The saturation field of a spin-½ Heisenberg strip with three sites, one square and four pentagons per cell

Each cell n ∈ ℤ has spins aₙ, bₙ and cₙ of length ½ (ħ = 1), and

H = H₀ − h Sᶻ_total, with H₀ = Σₙ [aₙ·bₙ − aₙ·cₙ − cₙ·bₙ₊₁ + bₙ·aₙ₊₁ + cₙ·cₙ₊₁].

Bracket h_sat, the least h at which the polarized state is a ground state.

Bounds and percentage ranges are rounded outwards (lower ends down, upper ends up), sometimes with a tiny safety margin. Excesses come from the printed numbers.

The polarized state has ⟨H₀⟩ = 3 × 1/4 − 2 × 1/4 = 0.25 per cell. A magnon (one spin lowered by a step) of momentum k costs an eigenvalue of h + T, where the Hermitian matrix T has

T_aa = −0.5, T_bb = −0.5, T_cc = cos k, T_ab = 0.5 (1 + e^(−ik)), T_ac = −0.5, T_bc = −0.5 e^(−ik).

With u = cos k, det(h + T) = h(h − 1.5)(h + u + 0.5). The largest root in h is the same at every k (a flat band). Below it a magnon lowers the energy, so h_sat ≥ h₁ = 1.5.

For each spin let ν = ½ − Sᶻ and β = S⁺. Then, summing the quadratic form over sites, H = const + β†(h + T)β + V, with

V = Σₙ [ν(aₙ)ν(bₙ) − ν(aₙ)ν(cₙ) − ν(cₙ)ν(bₙ₊₁) + ν(bₙ)ν(aₙ₊₁) + ν(cₙ)ν(cₙ₊₁)].

Magnons attract through ν(aₙ)ν(cₙ) and ν(cₙ)ν(bₙ₊₁), so h₁ might not suffice.

N magnons that change H₀ by E prove h_sat ≥ −E/N. Each row below limits the span from the first magnon to the last, in sites ordered a₁, b₁, c₁, a₂, …, which cramps the larger N.

N | greatest span | states | momentum | mean span | h_sat ≥ | above h₁?
2 | 48 | 144 | 0.65π | 4.9 | 1.5280 | yes
3 | 24 | 828 | π | 11.1 | 1.5291 | yes
4 | 16 | 1680 | π | 10.5 | 1.4963 | no
5 | 12 | 1485 | 0 | 10.0 | 1.3659 | no
6 | 12 | 2376 | 0 | 10.4 | 1.2623 | no

The three magnons favour b₁a₃a₅ (2.6%), b₁b₃a₅ (2.6%) and a₁a₃b₅ (2.3%), with the rest spread over other configurations. A matrix-product state of bond dimension 16 has ⟨H₀⟩ ≤ −0.51698 and ⟨Sᶻ⟩ ≥ 1.00000 per cell, which gives h_sat ≥ (0.25 + 0.51698)/(1.5 − 1.00000) ≥ 1.5339.

From above, H is the sum of the translates of

K = a₂·b₂ − a₂·c₂ − c₁·b₂ + b₁·a₂ + c₁·c₂ − h[aᶻ₂ + (1/2) (bᶻ₁ + bᶻ₂ + cᶻ₁ + cᶻ₂)],

whose polarized state lies below all its states with 1, 2, 3 and 4 magnons beyond h ≈ 2.00000, 1.779, 1.376 and 0.594 respectively (no larger number needs more than the highest of these), so h_sat ≤ 2.00001. Longer runs of sites, and added terms that cancel between translates, give these upper bounds:

best cluster tried of each length | equal shares | best terms added | excess over 1.5339 | time
b₁…c₂ | 2.00001 | 1.664 | 8.5% | 0.06 s
a₁…c₂ | 2.446 | 1.599 | 4.2% | 0.08 s
c₁…c₃ | 2.275 | 1.572 | 2.5% | 0.1 s
b₁…c₃ | 1.947 | 1.564 | 2.0% | 0.3 s
a₁…c₃ | 2.060 | 1.558 | 1.6% | 1 s
c₁…c₄ | 1.973 | 1.550 | 1.0% | 5 s

So 1.5339 ≤ h_sat ≤ 1.550, which exceeds h₁ by 2.2 to 3.4%. The lower bound comes from the matrix-product state, and the upper from the row c₁…c₄, by separate certificates that are not printed.

With coupling g on aₙ·bₙ + bₙ·aₙ₊₁ + cₙ·cₙ₊₁:

g | h₁ | reached at | best upper bound on a₁…c₃
0.25 | 0.375 | cos k = −1/2 | 0.3751
0.5 | 0.75 | cos k = −1/2 | 0.7501
1.5 | 2.5 | k = 0 | 2.5105
2 | 3.5 | k = 0 | 3.5001
3 | 5.5 | k = 0 | 5.5001